Blume–Emery–Griffiths model on the fcc lattice, with J₁, J₂, J₃, K₁, h and D

The infinite fcc lattice consists of the integer points (x, y, z) with x + y + z even, with metric R² = x² + y² + z². Each site has a spin S = 0 or ±1, and H = Σ J SᵢSⱼ + Σ K Sᵢ²Sⱼ² + Σ D Sᵢ² − Σ h Sᵢ, counting each pair once, with couplings labelled by symmetry class.

class | R² | example | pairs per site
1 | 2 | (0,0,0) to (1,1,0) | 6
2 | 4 | (0,0,0) to (2,0,0) | 3
3 | 6 | (0,0,0) to (2,1,1) | 12

Bound the ground-state energy per site, E₀, for (J₁, J₂, J₃, K₁, h, D) = (6, 3, −1, −3, 54, −7), (4, 1, 2, −4, 99, 32), (4, 2, 1, 1, 75, 17) and (3, 2, 1, 1, 2, 1).

With spatial averages M = ⟨S⟩, Q = ⟨S²⟩, C = ⟨SᵢSⱼ⟩ and X = ⟨Sᵢ²Sⱼ²⟩, the energy per site is E = 6J₁C₁ + 3J₂C₂ + 12J₃C₃ + 6K₁X₁ − hM + DQ. An inequality that holds in every state of a small cluster can be averaged over all the cluster's symmetry images. That makes it a linear constraint on these moments in any configuration, periodic or not. Below, a, b, c, … are the values on a cluster's sites, in order, and brackets give the classes of their pairs. Each step adds a constraint that the last optimum violates, and minimizes E again. The steps were picked from a wider search, with the final certificate known.

For (6, 3, −1, −3, 54, −7), E = −54M − 7Q + 36C₁ + 9C₂ − 12C₃ − 18X₁. Term by term, E ≥ −136 at the moments (M, Q, C₁, C₂, C₃, X₁) = (1, 1, −1, −1, 1, 1).
On the pair a (0,0,0), b (1,1,0) [in class 1], the integer N = a+b has ⟨N⟩ = 2M and ⟨N²⟩ = 2Q + 2C₁, so N(N−1) ≥ 0 gives L₁ = −M + Q + C₁ ≥ 0. It was −1 at the last optimum; now linear programming gives E ≥ −100 at (1, 1, 0, −1, 1, 1).
On (0,0,0), (2,0,0) [in class 2], (a+b)(a+b−1) ≥ 0 gives L₂ = −M + Q + C₂ ≥ 0. It was −1; now E ≥ −91 at (1, 1, 0, 0, 1, 1).
On the sites of L₁, (a+b−1)(a+b−2) ≥ 0 gives L₃ = 1 − 3M + Q + C₁ ≥ 0. It was −1; now E ≥ −173/2 at (1/2, 1, −1/2, −1/2, 1, 1).
On the sites of L₂, −a − b + ab ≥ −1 in all 3² states, so L₄ = 1 − 2M + C₂ ≥ 0. It was −1/2; now E ≥ −82 at (1/2, 1, −1/2, 0, 1, 1).
On the tetrahedron a (0,−1,−1), b (2,0,0), c (1,1,0), d (1,0,1), add these lines, whose means follow the arrows:
  3a − 3(b + c + d) → −6M
  2(b² + c² + d²) → 6Q
  3(bc + bd + cd) → 9C₁
  −3(ab + ac + ad) → −9C₃
  −(b²c² + b²d² + c²d²) → −3X₁
Over 3⁴ states the least sum is −3, so L₅ = 1 − 2M + 2Q + 3C₁ − 3C₃ − X₁ ≥ 0. It was −7/2; now E ≥ −68 at (1/2, 1, −1/2, 0, −1/6, 1).
On the regular octahedron a (1,0,−1), b (1,−1,0), c (0,0,0), d (2,0,0), e (1,1,0), f (1,0,1) [ab, ac, ad, ae, bc, bd, bf, ce, cf, de, df, ef in class 1; af, be, cd in 2], N = a+b+c+d+e+f has ⟨N⟩ = 6M and ⟨N²⟩ = 6Q + 24C₁ + 6C₂, so (N−3)(N−4) ≥ 0 gives L₆ = 2 − 7M + Q + 4C₁ + C₂ ≥ 0. It was −5/2; now E ≥ −54 at (0, 1, −1/2, −1, 1/6, 1).
On a (1,0,−1), b (1,−1,0), c (0,0,0), d (2,0,0), e (0,1,1), f (2,1,1), add:
  e + f − (a + b + c + d) → −2M
  a² + b² + c² + d² + e² + f² → 6Q
  ab + ac + ad + bc + bd − (ce + df) → 3C₁
  cd + ef → 2C₂
  −(ae + af + be + bf + cf + de) → −6C₃
  −(a²b² + c²e² + d²f²) → −3X₁
Over 3⁶ states the least sum is 0, so L₇ = −2M + 6Q + 3C₁ + 2C₂ − 6C₃ − 3X₁ ≥ 0. It was −3/2; now E ≥ −158/3 at (2/3, 1, 1/3, 1/3, 5/9, 1).
The certificate is E + 158/3 = (5/9)L₄ + (20/9)L₅ + (20/3)L₆ + (8/9)L₇ + (211/9)(1 − Q) + (118/9)(1 − X₁), in which no term is negative. From above, a search of periodic cells suggests S = −1 where 3x + 5y − z ≡ 0 mod 12; otherwise S = +1 (6-site cell). Per cell SᵢSⱼ sums to 12 over 36, 6 over 18 and 40 over 72 pairs, which matches the optimum, so E₀ = −158/3.
Relative to the ordering energy (a uniformly random configuration’s energy minus this one’s), −38/3 + 158/3 = 40, the gap went 208%, 118%, 96%, 85%, 73%, 38%, 3.3%, 0, and dropping one constraint reopens it to 0.25% (L₄), 8.3% (L₅), 38% (L₆) or 3.3% (L₇). The simpler choice of S = −1 where 2x + z ≡ 0 mod 4; otherwise S = +1 (4-site cell) has moments (1/2, 1, 0, 2/3, 1/3, 1), so the certificate's nonzero terms are L₄ = 2/3, L₆ = 1/6 and L₇ = 4/3, and it lies (5/9)·(2/3) + (20/3)·(1/6) + (8/9)·(4/3) = 8/3 above the lower bound.

For (4, 1, 2, −4, 99, 32), E = −99M + 32Q + 24C₁ + 3C₂ + 24C₃ − 24X₁. With L₁ to L₇, E ≥ −355/4 at (3/4, 1/4, 1, 1/2, −1, 1).
On (0,0,0), (a)(a−1) ≥ 0 gives L₈ = −M + Q ≥ 0. It was −1/2; now E ≥ −88 at (1, 1, 1, 1, −1, 1).
On (0,0,0), (2,1,1) [in class 3], (a+b−1)(a+b−2) ≥ 0 gives L₉ = 1 − 3M + Q + C₃ ≥ 0. It was −2; now E ≥ −231/4 at (1/4, 3/4, −1/2, 1, −1, 1).
On the sites of L₁, −a − b + a² + b² + ab − a²b² ≥ 0 in all 3² states, so L₁₀ = −2M + 2Q + C₁ − X₁ ≥ 0. It was −1/2; now E ≥ −55 at (1/3, 1, −1/3, 2/3, −1, 1).
On the sites of L₉, −a − b + ab ≥ −1 in all 3² states, so L₁₁ = 1 − 2M + C₃ ≥ 0. It was −2/3; now E ≥ −41 at (2/3, 1, 1/3, 1/3, 1/3, 1).
On a (1,0,−1), b (1,−1,0), c (0,0,0), d (2,0,0), e (1,1,0), f (0,−1,1), g (1,0,1), k (0,1,1) [ab, ac, ad, ae, bc, bd, bf, bg, ce, cf, cg, ck, de, dg, eg, ek, fg, gk in 1; ag, be, cd, fk in 2; af, ak, bk, df, dk, ef in 3], N = a+b+c+d+e+f+g+k has ⟨N⟩ = 8M and ⟨N²⟩ = 8Q + 36C₁ + 8C₂ + 12C₃, so (N−5)(N−6) ≥ 0 gives L₁₂ = 15 − 44M + 4Q + 18C₁ + 4C₂ + 6C₃ ≥ 0. It was −1; now E ≥ −163/4 at (3/4, 1, 1/2, 1/2, 1/2, 1).
The certificate is E + 163/4 = 2L₄ + (39/2)L₁₀ + (45/2)L₁₁ + (1/4)L₁₂ + 8(1 − Q) + (9/2)(1 − X₁). Take S = −1 at (0,0,0); otherwise S = +1, with periods (2,2,0), (2,0,2), (0,2,2) (8-site cell). Per cell SᵢSⱼ sums to 24 over 48, 12 over 24 and 48 over 96 pairs, which matches the optimum, so E₀ = −163/4.
Relative to the ordering energy, 32/3 + 163/4 = 617/12, the gap went 93%, 92%, 33%, 28%, 0.49%, 0, and dropping one constraint reopens it to 1.2% (L₄), 26% (L₁₀), 19% (L₁₁) or 0.49% (L₁₂). As C₁ = 1/2 − (2/3)L₄ − 2L₁₀ − L₁₁ + (1/6)L₁₂ − (10/3)(1 − Q) + 2(1 − X₁), any configuration within ε of E₀ has 1/2 − (5/12)ε ≤ C₁ ≤ 1/2 + (2/3)ε.

For (4, 2, 1, 1, 75, 17), E = −75M + 17Q + 24C₁ + 6C₂ + 12C₃ + 6X₁. With L₁ to L₁₂, E ≥ −321/14 at (9/28, 9/28, 0, 0, −5/14, 0).
On the tetrahedron a (0,−1,−1), b (2,0,0), c (1,1,0), d (1,0,1) [bc, bd, cd in 1; ab, ac, ad in 3], N = a+b+c+d has ⟨N⟩ = 4M and ⟨N²⟩ = 4Q + 6C₁ + 6C₃, so (N−2)(N−3) ≥ 0 gives L₁₃ = 3 − 10M + 2Q + 3C₁ + 3C₃ ≥ 0. It was −9/14; now E ≥ −22 at (1/2, 1/2, 1/4, 0, 1/12, 0).
On the sites of L₁, −ab + a²b² ≥ 0 in all 3² states, so L₁₄ = −C₁ + X₁ ≥ 0. It was −1/4; now E ≥ −62/3 at (1/3, 1/3, 0, 0, −1/9, 0).
On a (0,1,−1), b (2,1,−1), c (0,0,0), d (2,0,0), e (1,1,0), f (1,0,1), g (1,2,1) [ac, ae, bd, be, ce, cf, de, df, ef, eg in 1; ab, cd, fg in 2; ad, af, ag, bc, bf, bg, cg, dg in 3], N = a+b+c+d+e+f+g has ⟨N⟩ = 7M and ⟨N²⟩ = 7Q + 20C₁ + 6C₂ + 16C₃, so (N−4)(N−5) ≥ 0 gives L₁₅ = 20 − 63M + 7Q + 20C₁ + 6C₂ + 16C₃ ≥ 0. It was −4/9; now E ≥ −348/17 at (6/17, 6/17, 0, 2/17, −1/17, 0).
On the sites of L₁₂, N = a+b+c+d+e+f+g+k has ⟨N⟩ = 8M and ⟨N²⟩ = 8Q + 36C₁ + 8C₂ + 12C₃, so (N−4)(N−5) ≥ 0 gives L₁₆ = 5 − 18M + 2Q + 9C₁ + 2C₂ + 3C₃ ≥ 0. It was −10/17; now E ≥ −77/4 at (5/8, 5/8, 1/4, 3/4, 5/12, 1/4).
The certificate is E + 77/4 = 9L₈ + (1/4)L₁₂ + L₁₃ + 6L₁₄ + (5/2)L₁₆. Take S = 0 at (0,0,0), (0,1,1), (0,1,3); otherwise S = +1, with periods (2,2,0), (2,0,2), (0,2,2) (8-site cell). Per cell SᵢSⱼ sums to 16 over 48, 12 over 24 and 32 over 96 pairs, and the moments are (5/8, 5/8, 1/3, 1/2, 1/3, 1/3), so E₀ = −77/4.
Relative to the ordering energy, 14 + 77/4 = 133/4, the gap went 11%, 8.3%, 4.3%, 3.7%, 0, and dropping one constraint reopens it to 0.40% (L₁₂), 1.5% (L₁₃), 6.0% (L₁₄) or 3.7% (L₁₆). Dropping just L₈ costs nothing. The simpler choice of S = +1 where y ≡ 0 mod 2; otherwise S = 0 (2-site cell) has moments (1/2, 1/2, 1/6, 1/2, 1/6, 1/6), so the certificate's nonzero term is L₁₂ = 1, and it lies (1/4)·1 = 1/4 above the lower bound.

For (3, 2, 1, 1, 2, 1), E = −2M + Q + 18C₁ + 6C₂ + 12C₃ + 6X₁. With L₁ to L₁₆, E ≥ −553/16 at (−7/16, 9/16, −1, −1, −1, 0).
On (0,0,0), (1,1,0), (1,0,1) [all pairs in class 1], −a² − b² − c² + a²b² + a²c² + b²c² ≥ −1 in all 3³ states, so L₁₇ = 1 − 3Q + 3X₁ ≥ 0. It was −11/16; now E ≥ −103/3 at (−2/3, 1/3, −1, −1, −1, 0).
On the sites of L₂, (a+b)(a+b+1) ≥ 0 gives L₁₈ = M + Q + C₂ ≥ 0. It was −4/3; now E ≥ −571/20 at (−7/20, 13/20, −1, −3/10, −1, 19/60).
On a (0,0,0), b (2,0,0), c (1,1,0), d (0,−1,1), e (2,−1,1), f (1,1,2) [ac, ad, bc, be in 1; ab, cf, de in 2; ae, af, bd, bf, cd, ce, df, ef in 3], N = a+b+c+d+e+f has ⟨N⟩ = 6M and ⟨N²⟩ = 6Q + 8C₁ + 6C₂ + 16C₃, so N(N+1) ≥ 0 gives L₁₉ = 3M + 3Q + 4C₁ + 3C₂ + 8C₃ ≥ 0. It was −12; now E ≥ −2459/249 at (−11/249, 1, −1, 74/83, −16/83, 2/3).
On the sites of L₁₂, N = a+b+c+d+e+f+g+k has ⟨N⟩ = 8M and ⟨N²⟩ = 8Q + 36C₁ + 8C₂ + 12C₃, so N(N−1) ≥ 0 gives L₂₀ = −2M + 2Q + 9C₁ + 2C₂ + 3C₃ ≥ 0. It was −1421/249; now E ≥ −3926/1953 at (610/1953, 278/651, 61/651, −32/279, −61/217, 61/651).
On the sites of L₁₉, N = a+b+c+d+e+f has ⟨N⟩ = 6M and ⟨N²⟩ = 6Q + 8C₁ + 6C₂ + 16C₃, so N(N−1) ≥ 0 gives L₂₁ = −3M + 3Q + 4C₁ + 3C₂ + 8C₃ ≥ 0. It was −1220/651; now E ≥ −5/3 at (0, 1/3, 0, −1/3, 0, 0).
On the regular tetrahedron a (0,0,0), b (1,1,0), c (1,0,1), d (0,1,1), add:
  −(a² + b² + c² + d²) → −4Q
  a²b² + a²c² + a²d² + b²c² + b²d² + c²d² → 6X₁
Over 3⁴ states the least sum is −1, so L₂₂ = 1 − 4Q + 6X₁ ≥ 0. It was −1/3; now E ≥ −3/2 at (0, 1/2, 0, −1/2, 0, 1/6).
The certificate is E + 3/2 = (1/10)L₂ + L₁₇ + (2/3)L₁₉ + (8/5)L₂₀ + (7/30)L₂₁ + (1/2)L₂₂. Take S = −1 at (0,0,0); S = +1 at (0,2,0); otherwise S = 0, with periods (1,0,1), (1,2,−1), (−1,2,1) (4-site cell). Per cell SᵢSⱼ sums to 0 over 24, −6 over 12 and 0 over 48 pairs, which matches the optimum, so E₀ = −3/2.
Relative to the ordering energy, 10/3 + 3/2 = 29/6, the gap went 684%, 679%, 560%, 173%, 11%, 3.4%, 0, and dropping one constraint reopens it to 10% (L₁₇), 79% (L₁₉), 173% (L₂₀), 9.1% (L₂₁) or 3.4% (L₂₂). Dropping just L₂ costs nothing. As C₃ = −(19/60)L₂ − (1/15)L₂₀ + (3/20)L₂₁, any configuration within ε of E₀ has −(19/6)ε ≤ C₃ ≤ (9/14)ε.

The searches whose results were kept took 1 s.